An exotic atom with one τ⁻, one p̄, one K⁻ and two μ⁻ around a charge 5

One τ⁻, one p̄, one K⁻ and two μ⁻, with masses rounded to 17, 9, 14/3 and 1, move in the continuum around a fixed point charge, with Coulomb forces alone: H = Σ (pᵢ²/(2mᵢ) − 5/rᵢ) + Σ 1/rᵢⱼ. The μ⁻ are spin-½ fermions. Bound the lowest energy E.

Final and intermediate bounds are rounded outwards (lower ones down, upper ones up). Gaps come from the printed bounds.

1. No repulsion. The 1s orbitals have exponents 85, 45, 70/3 and 5 and energies −425/2, −225/2, −175/3 and −25/2, so E ≥ −425/2 − 225/2 − 175/3 − 2·(25/2) = −1225/3 ≥ −408.4.

2. Pair projections. By Cauchy–Schwarz, 1/rᵢⱼ is at least 1/⟨rᵢⱼ⟩ times the projector on both being in 1s. For 1s exponents a and b, ⟨r⟩ = 3/(2a) + 3/(2b) − (3a² + 7ab + 3b²)/(2(a + b)³). With lengths in units of 1/5:
τ⁻p̄: ⟨r⟩ = 3/34 + 3/18 − (3·17² + 7·17·9 + 3·9²)/(2·26³) ≤ 0.1929, and 5/0.1929 ≥ 25.92
τ⁻K⁻: ⟨r⟩ = 3/34 + 3/(28/3) − (3·17² + 7·17·(14/3) + 3·(14/3)²)/(2·(65/3)³) ≤ 0.3366, and 5/0.3366 ≥ 14.85
τ⁻μ⁻: ⟨r⟩ = 3/34 + 3/2 − (3·17² + 7·17 + 3·1²)/(2·18³) ≤ 1.504, and 5/1.504 ≥ 3.32
p̄K⁻: ⟨r⟩ = 3/18 + 3/(28/3) − (3·9² + 7·9·(14/3) + 3·(14/3)²)/(2·(41/3)³) ≤ 0.3702, and 5/0.3702 ≥ 13.50
p̄μ⁻: ⟨r⟩ = 3/18 + 3/2 − (3·9² + 7·9 + 3·1²)/(2·10³) ≤ 1.513, and 5/1.513 ≥ 3.30
K⁻μ⁻: ⟨r⟩ = 3/(28/3) + 3/2 − (3·(14/3)² + 7·(14/3) + 3·1²)/(2·(17/3)³) ≤ 1.544, and 5/1.544 ≥ 3.23
μ⁻μ⁻: ⟨r⟩ = 35/16 ≤ 2.188, and 5/2.188 ≥ 2.28
Leaving 1s costs at least 159.3 for τ⁻, 84.3 for p̄, 43.7 for K⁻ and 9.3 for μ⁻. The projectors commute, so it's enough to list the extra energy by how many of each species stay in 1s:
(1, 1, 1, 2): 25.92 + 14.85 + 2·3.32 + 13.50 + 2·3.30 + 2·3.23 + 2.28 = 76.25
(1, 1, 1, 1): 9.3 + 25.92 + 14.85 + 3.32 + 13.50 + 3.30 + 3.23 = 73.42
(1, 1, 1, 0): 2·9.3 + 25.92 + 14.85 + 13.50 = 72.87
(1, 1, 0, 2): 43.7 + 25.92 + 2·3.32 + 2·3.30 + 2.28 = 85.14
(1, 1, 0, 1): 43.7 + 9.3 + 25.92 + 3.32 + 3.30 = 85.54
(1, 1, 0, 0): 43.7 + 2·9.3 + 25.92 = 88.22
(1, 0, 1, 2): 84.3 + 14.85 + 2·3.32 + 2·3.23 + 2.28 = 114.53
(0, 1, 1, 2): 159.3 + 13.50 + 2·3.30 + 2·3.23 + 2.28 = 188.14
In all other cases the excitations alone cost more than the first row. The least is at (1, 1, 1, 0), so E ≥ −1225/3 + 72.87 ≥ −335.5.

3. A trial state. The orbital e^(−ar) has ⟨p²⟩ = a² and ⟨1/r⟩ = a, and repels e^(−br) by ab(a² + 3ab + b²)/(a + b)³. Use e^(−83r) for τ⁻, e^(−40r) for p̄, e^(−16r) for K⁻ and e^(−2r) for μ⁻, with opposite spins for the two μ⁻.
τ⁻: 83²/34 − 5·83 ≤ −212.3
p̄: 40²/18 − 5·40 ≤ −111.1
K⁻: 16²/(28/3) − 5·16 ≤ −52.5
μ⁻: 2²/2 − 5·2 = −8
τ⁻p̄: ⟨1/r⟩ = 83·40·(83² + 3·83·40 + 40²)/123³ ≤ 32.92
τ⁻K⁻: ⟨1/r⟩ = 83·16·(83² + 3·83·16 + 16²)/99³ ≤ 15.24
τ⁻μ⁻: ⟨1/r⟩ = 83·2·(83² + 3·83·2 + 2²)/85³ ≤ 2.00
p̄K⁻: ⟨1/r⟩ = 40·16·(40² + 3·40·16 + 16²)/56³ ≤ 13.77
p̄μ⁻: ⟨1/r⟩ = 40·2·(40² + 3·40·2 + 2²)/42³ ≤ 2.00
K⁻μ⁻: ⟨1/r⟩ = 16·2·(16² + 3·16·2 + 2²)/18³ ≤ 1.96
μ⁻μ⁻: ⟨1/r⟩ = 5·2/8 = 1.25
E ≤ −212.3 − 111.1 − 52.5 − 2·8 + 32.92 + 15.24 + 2·2.00 + 13.77 + 2·2.00 + 2·1.96 + 1.25 = −316.8.

Result: −335.5 ≤ E ≤ −316.8. The gap is 20.4% of the trial energy's rise above step 1, 91.6. The trial orbitals correspond to charges of about 4.88 for τ⁻, 4.44 for p̄, 3.43 for K⁻ and 2.00 for μ⁻. Step 2 is limited by the escape of two μ⁻ from 1s, which saves 3.38 against (1, 1, 1, 2).

Second case. One τ⁻, one p̄, one K⁻ and two μ⁻, with masses rounded to 17, 9, 14/3 and 1, move in the continuum around a fixed point charge, with Coulomb forces alone: H = Σ (pᵢ²/(2mᵢ) − 12/rᵢ) + Σ 1/rᵢⱼ.

1. No repulsion. The 1s orbitals have exponents 204, 108, 56 and 12 and energies −1224, −648, −336 and −72, so E ≥ −1224 − 648 − 336 − 2·72 = −2352.

2. Pair projections. With lengths in units of 1/12:
τ⁻p̄: ⟨r⟩ = 3/34 + 3/18 − (3·17² + 7·17·9 + 3·9²)/(2·26³) ≤ 0.1929, and 12/0.1929 ≥ 62.20
τ⁻K⁻: ⟨r⟩ = 3/34 + 3/(28/3) − (3·17² + 7·17·(14/3) + 3·(14/3)²)/(2·(65/3)³) ≤ 0.3366, and 12/0.3366 ≥ 35.65
τ⁻μ⁻: ⟨r⟩ = 3/34 + 3/2 − (3·17² + 7·17 + 3·1²)/(2·18³) ≤ 1.504, and 12/1.504 ≥ 7.97
p̄K⁻: ⟨r⟩ = 3/18 + 3/(28/3) − (3·9² + 7·9·(14/3) + 3·(14/3)²)/(2·(41/3)³) ≤ 0.3702, and 12/0.3702 ≥ 32.41
p̄μ⁻: ⟨r⟩ = 3/18 + 3/2 − (3·9² + 7·9 + 3·1²)/(2·10³) ≤ 1.513, and 12/1.513 ≥ 7.93
K⁻μ⁻: ⟨r⟩ = 3/(28/3) + 3/2 − (3·(14/3)² + 7·(14/3) + 3·1²)/(2·(17/3)³) ≤ 1.544, and 12/1.544 ≥ 7.77
μ⁻μ⁻: ⟨r⟩ = 35/16 ≤ 2.188, and 12/2.188 ≥ 5.48
Leaving 1s costs at least 918 for τ⁻, 486 for p̄, 252 for K⁻ and 54 for μ⁻.
(1, 1, 1, 2): 62.20 + 35.65 + 2·7.97 + 32.41 + 2·7.93 + 2·7.77 + 5.48 = 183.08
(1, 1, 1, 1): 54 + 62.20 + 35.65 + 7.97 + 32.41 + 7.93 + 7.77 = 207.93
(1, 1, 1, 0): 2·54 + 62.20 + 35.65 + 32.41 = 238.26
(1, 1, 0, 2): 252 + 62.20 + 2·7.97 + 2·7.93 + 5.48 = 351.48
(1, 0, 1, 2): 486 + 35.65 + 2·7.97 + 2·7.77 + 5.48 = 558.61
(0, 1, 1, 2): 918 + 32.41 + 2·7.93 + 2·7.77 + 5.48 = 987.29
In all other cases the excitations alone cost more than the first row. The least is at (1, 1, 1, 2), so E ≥ −2352 + 183.08 ≥ −2169.0.

3. A trial state. Use e^(−200r) for τ⁻, e^(−100r) for p̄, e^(−50r) for K⁻ and e^(−9r) for μ⁻, with opposite spins for the two μ⁻.
τ⁻: 200²/34 − 12·200 ≤ −1223.5
p̄: 100²/18 − 12·100 ≤ −644.4
K⁻: 50²/(28/3) − 12·50 ≤ −332.1
μ⁻: 9²/2 − 12·9 = −67.5
τ⁻p̄: ⟨1/r⟩ = 200·100·(200² + 3·200·100 + 100²)/300³ ≤ 81.49
τ⁻K⁻: ⟨1/r⟩ = 200·50·(200² + 3·200·50 + 50²)/250³ = 46.4
τ⁻μ⁻: ⟨1/r⟩ = 200·9·(200² + 3·200·9 + 9²)/209³ ≤ 8.97
p̄K⁻: ⟨1/r⟩ = 100·50·(100² + 3·100·50 + 50²)/150³ ≤ 40.75
p̄μ⁻: ⟨1/r⟩ = 100·9·(100² + 3·100·9 + 9²)/109³ ≤ 8.89
K⁻μ⁻: ⟨1/r⟩ = 50·9·(50² + 3·50·9 + 9²)/59³ ≤ 8.62
μ⁻μ⁻: ⟨1/r⟩ = 5·9/8 ≤ 5.63
E ≤ −1223.5 − 644.4 − 332.1 − 2·67.5 + 81.49 + 46.4 + 2·8.97 + 40.75 + 2·8.89 + 2·8.62 + 5.63 ≤ −2107.7.

Result: −2169.0 ≤ E ≤ −2107.7. The gap is 25.1% of the trial energy's rise above step 1, 244.3. The trial orbitals correspond to charges of about 11.8 for τ⁻, 11.1 for p̄, 10.7 for K⁻ and 9.00 for μ⁻.

Third case. One τ⁻, one p̄, one K⁻ and two μ⁻, with masses rounded to 17, 9, 14/3 and 1, move in the continuum around a fixed point charge, with Coulomb forces alone: H = Σ (pᵢ²/(2mᵢ) − 30/rᵢ) + Σ 1/rᵢⱼ.

1. No repulsion. The 1s orbitals have exponents 510, 270, 140 and 30 and energies −7650, −4050, −2100 and −450, so E ≥ −7650 − 4050 − 2100 − 2·450 = −14700.

2. Pair projections. With lengths in units of 1/30:
τ⁻p̄: ⟨r⟩ = 3/34 + 3/18 − (3·17² + 7·17·9 + 3·9²)/(2·26³) ≤ 0.1929, and 30/0.1929 ≥ 155.52
τ⁻K⁻: ⟨r⟩ = 3/34 + 3/(28/3) − (3·17² + 7·17·(14/3) + 3·(14/3)²)/(2·(65/3)³) ≤ 0.3366, and 30/0.3366 ≥ 89.12
τ⁻μ⁻: ⟨r⟩ = 3/34 + 3/2 − (3·17² + 7·17 + 3·1²)/(2·18³) ≤ 1.504, and 30/1.504 ≥ 19.94
p̄K⁻: ⟨r⟩ = 3/18 + 3/(28/3) − (3·9² + 7·9·(14/3) + 3·(14/3)²)/(2·(41/3)³) ≤ 0.3702, and 30/0.3702 ≥ 81.03
p̄μ⁻: ⟨r⟩ = 3/18 + 3/2 − (3·9² + 7·9 + 3·1²)/(2·10³) ≤ 1.513, and 30/1.513 ≥ 19.82
K⁻μ⁻: ⟨r⟩ = 3/(28/3) + 3/2 − (3·(14/3)² + 7·(14/3) + 3·1²)/(2·(17/3)³) ≤ 1.544, and 30/1.544 ≥ 19.43
μ⁻μ⁻: ⟨r⟩ = 35/16 ≤ 2.188, and 30/2.188 ≥ 13.71
Leaving 1s costs at least 5737.5 for τ⁻, 3037.5 for p̄, 1575 for K⁻ and 337.5 for μ⁻.
(1, 1, 1, 2): 155.52 + 89.12 + 2·19.94 + 81.03 + 2·19.82 + 2·19.43 + 13.71 = 457.76
(1, 1, 1, 1): 337.5 + 155.52 + 89.12 + 19.94 + 81.03 + 19.82 + 19.43 = 722.36
(1, 1, 0, 2): 1575 + 155.52 + 2·19.94 + 2·19.82 + 13.71 = 1823.75
(1, 0, 1, 2): 3037.5 + 89.12 + 2·19.94 + 2·19.43 + 13.71 = 3219.07
(0, 1, 1, 2): 5737.5 + 81.03 + 2·19.82 + 2·19.43 + 13.71 = 5910.74
In all other cases the excitations alone cost more than the first row. The least is at (1, 1, 1, 2), so E ≥ −14700 + 457.76 ≥ −14242.3.

3. A trial state. Use e^(−510r) for τ⁻, e^(−264r) for p̄, e^(−133r) for K⁻ and e^(−27r) for μ⁻, with opposite spins for the two μ⁻.
τ⁻: 510²/34 − 30·510 = −7650
p̄: 264²/18 − 30·264 = −4048
K⁻: 133²/(28/3) − 30·133 ≤ −2094.7
μ⁻: 27²/2 − 30·27 = −445.5
τ⁻p̄: ⟨1/r⟩ = 510·264·(510² + 3·510·264 + 264²)/774³ ≤ 213.05
τ⁻K⁻: ⟨1/r⟩ = 510·133·(510² + 3·510·133 + 133²)/643³ ≤ 122.80
τ⁻μ⁻: ⟨1/r⟩ = 510·27·(510² + 3·510·27 + 27²)/537³ ≤ 26.87
p̄K⁻: ⟨1/r⟩ = 264·133·(264² + 3·264·133 + 133²)/397³ ≤ 108.15
p̄μ⁻: ⟨1/r⟩ = 264·27·(264² + 3·264·27 + 27²)/291³ ≤ 26.56
K⁻μ⁻: ⟨1/r⟩ = 133·27·(133² + 3·133·27 + 27²)/160³ ≤ 25.60
μ⁻μ⁻: ⟨1/r⟩ = 5·27/8 ≤ 16.88
E ≤ −7650 − 4048 − 2094.7 − 2·445.5 + 213.05 + 122.80 + 2·26.87 + 108.15 + 2·26.56 + 2·25.60 + 16.88 ≤ −14064.7.

Result: −14242.3 ≤ E ≤ −14064.7. The gap is 28.0% of the trial energy's rise above step 1, 635.3. The trial orbitals correspond to charges of about 30.0 for τ⁻, 29.3 for p̄, 28.5 for K⁻ and 27.0 for μ⁻.